Free fermions in disguise: an open chain of ten spins with multi-spin terms

Each site has a spin ½ with Pauli matrices X, Y, Z, and a string is a product of these. Enclose the lowest eigenvalue E₀ of
  (a) H = −X₁ − Z₁X₂ − 2Z₁Z₂X₃ − Z₂Z₃X₄ − 2Z₃Z₄X₅ − Z₄Z₅X₆ − Z₅Z₆X₇ − 2Z₆Z₇X₈ − 2Z₇Z₈X₉ − 2Z₈Z₉X₁₀
  (b) H = −X₁ − Z₁X₂ − Z₁Z₂X₃ − Z₂Z₃X₄ − Z₃Z₄X₅ − Z₄Z₅X₆ − Z₅Z₆X₇ − Z₆Z₇X₈ − Z₇Z₈X₉ − Z₈Z₉X₁₀
  (c) H = −2X₁ − 2Z₁X₂ − 2Z₁Z₂X₃ − Z₂Z₃X₄ − Z₃Z₄X₅ − 2Z₄Z₅X₆ − Z₅Z₆X₇ − Z₆Z₇X₈ − 2Z₇Z₈X₉ − Z₈Z₉X₁₀

Bounds, including intermediate ones, are rounded outwards (lower ones down, upper ones up). Percentages come from the rounded numbers as printed.

(a) A sum Σ aP of mutually anticommuting strings squares to Σ a², so it is at least −√(Σ a²). Splitting the terms into such groups,
  −X₁ − Z₁X₂ ≥ −√(1 + 1) = −√2
  −2Z₁Z₂X₃ − Z₂Z₃X₄ − 2Z₃Z₄X₅ ≥ −√(4 + 1 + 4) = −3
  −Z₄Z₅X₆ − Z₅Z₆X₇ ≥ −√(1 + 1) = −√2
  −2Z₆Z₇X₈ − 2Z₇Z₈X₉ − 2Z₈Z₉X₁₀ ≥ −√(4 + 4 + 4) = −2√3
and E₀ ≥ −3 − 2√2 − 2√3 ≥ −9.2926.

Among earlier terms, the j-th anticommutes with just those from number k on, where k = 1, 1, 2, 3, 4, 5, 6, 7, 8 for j = 2 to 10. As k never falls, the anticommutation graph is a unit interval graph, with no claw and no chordless cycle beyond triangles. By the theorem of Fendley and of Elman, Chapman and Flammia, the levels are then all the sums Σ ±ε, where the 1/ε² are the roots of Q(u), the sum over commuting subsets of terms of Π(−u·coefficient²). Let Qⱼ be Q for the first j terms. A subset either omits the j-th term or omits its neighbours. From Q₀ = 1,
  Q₁ = Q₀ − uQ₀ = 1 − u
  Q₂ = Q₁ − uQ₀ = 1 − 2u
  Q₃ = Q₂ − 4uQ₀ = 1 − 6u
  Q₄ = Q₃ − uQ₁ = 1 − 7u + u²
  Q₅ = Q₄ − 4uQ₂ = 1 − 11u + 9u²
  Q₆ = Q₅ − uQ₃ = 1 − 12u + 15u²
  Q₇ = Q₆ − uQ₄ = 1 − 13u + 22u² − u³
  Q₈ = Q₇ − 4uQ₅ = 1 − 17u + 66u² − 37u³
  Q₉ = Q₈ − 4uQ₆ = 1 − 21u + 114u² − 97u³
  Q₁₀ = Q₉ − 4uQ₇ = 1 − 25u + 166u² − 185u³ + 4u⁴
So x = ε² is a root of x⁴ − 25x³ + 166x² − 185x + 4:
  0.14 < ε < 0.15, where it goes from about 0.44 to −0.079
  1.16 < ε < 1.17, where it goes from about −2.0 to 1.2
  3.05 < ε < 3.06, where it goes from about 12 to −11
  3.77 < ε < 3.78, where it goes from about −63 to 4.2

Hence E₀ ≥ −0.15 − 1.17 − 3.06 − 3.78 = −8.16 and E₀ ≤ −8.120, with a gap of at least 0.28 to the next distinct level. Numerically (uncertified) E₀ ≈ −8.1493, so the first bound was 14% too low.

(b) Grouping the terms,
  −Z₁X₂ − Z₁Z₂X₃ − Z₂Z₃X₄ ≥ −√(1 + 1 + 1) = −√3
  −Z₃Z₄X₅ − Z₄Z₅X₆ − Z₅Z₆X₇ ≥ −√(1 + 1 + 1) = −√3
  −Z₆Z₇X₈ − Z₇Z₈X₉ − Z₈Z₉X₁₀ ≥ −√(1 + 1 + 1) = −√3
  −X₁ ≥ −1
and E₀ ≥ −1 − 3√3 ≥ −6.1962.

From Q₀ = 1,
  Q₁ = Q₀ − uQ₀ = 1 − u
  Q₂ = Q₁ − uQ₀ = 1 − 2u
  Q₃ = Q₂ − uQ₀ = 1 − 3u
  Q₄ = Q₃ − uQ₁ = 1 − 4u + u²
  Q₅ = Q₄ − uQ₂ = 1 − 5u + 3u²
  Q₆ = Q₅ − uQ₃ = 1 − 6u + 6u²
  Q₇ = Q₆ − uQ₄ = 1 − 7u + 10u² − u³
  Q₈ = Q₇ − uQ₅ = 1 − 8u + 15u² − 4u³
  Q₉ = Q₈ − uQ₆ = 1 − 9u + 21u² − 10u³
  Q₁₀ = Q₉ − uQ₇ = 1 − 10u + 28u² − 20u³ + u⁴
So x = ε² is a root of x⁴ − 10x³ + 28x² − 20x + 1 = (x − 1)(x³ − 9x² + 19x − 1):
  ε² = 1, so ε = 1
  0.23 < ε < 0.24, where x³ − 9x² + 19x − 1 goes from about −0.020 to 0.065
  1.8 < ε < 1.81, where it goes from about 0.094 to −0.19
  2.38 < ε < 2.39, where it goes from about −0.40 to 0.25

Hence E₀ ≥ −0.24 − 1 − 1.81 − 2.39 = −5.44 and E₀ ≤ −5.410, with a gap of at least 0.46 to the next distinct level. Numerically E₀ ≈ −5.4219, so the first bound was 14% too low.

(c) Grouping the terms,
  −2X₁ − 2Z₁X₂ − 2Z₁Z₂X₃ ≥ −√(4 + 4 + 4) = −2√3
  −Z₃Z₄X₅ − 2Z₄Z₅X₆ − Z₅Z₆X₇ ≥ −√(1 + 4 + 1) = −√6
  −Z₆Z₇X₈ − 2Z₇Z₈X₉ − Z₈Z₉X₁₀ ≥ −√(1 + 4 + 1) = −√6
  −Z₂Z₃X₄ ≥ −1
and E₀ ≥ −1 − 2√3 − 2√6 ≥ −9.3631.

From Q₀ = 1,
  Q₁ = Q₀ − 4uQ₀ = 1 − 4u
  Q₂ = Q₁ − 4uQ₀ = 1 − 8u
  Q₃ = Q₂ − 4uQ₀ = 1 − 12u
  Q₄ = Q₃ − uQ₁ = 1 − 13u + 4u²
  Q₅ = Q₄ − uQ₂ = 1 − 14u + 12u²
  Q₆ = Q₅ − 4uQ₃ = 1 − 18u + 60u²
  Q₇ = Q₆ − uQ₄ = 1 − 19u + 73u² − 4u³
  Q₈ = Q₇ − uQ₅ = 1 − 20u + 87u² − 16u³
  Q₉ = Q₈ − 4uQ₆ = 1 − 24u + 159u² − 256u³
  Q₁₀ = Q₉ − uQ₇ = 1 − 25u + 178u² − 329u³ + 4u⁴
So x = ε² is a root of x⁴ − 25x³ + 178x² − 329x + 4:
  0.11 < ε < 0.12, where it goes from about 0.045 to −0.70
  1.68 < ε < 1.69, where it goes from about −5.3 to 0.43
  2.87 < ε < 2.88, where it goes from about 2.8 to −12
  3.72 < ε < 3.73, where it goes from about −41 to 23

Hence E₀ ≥ −0.12 − 1.69 − 2.88 − 3.73 = −8.42 and E₀ ≤ −8.380, with a gap of at least 0.22 to the next distinct level. Numerically E₀ ≈ −8.3982, so the first bound was 11% too low.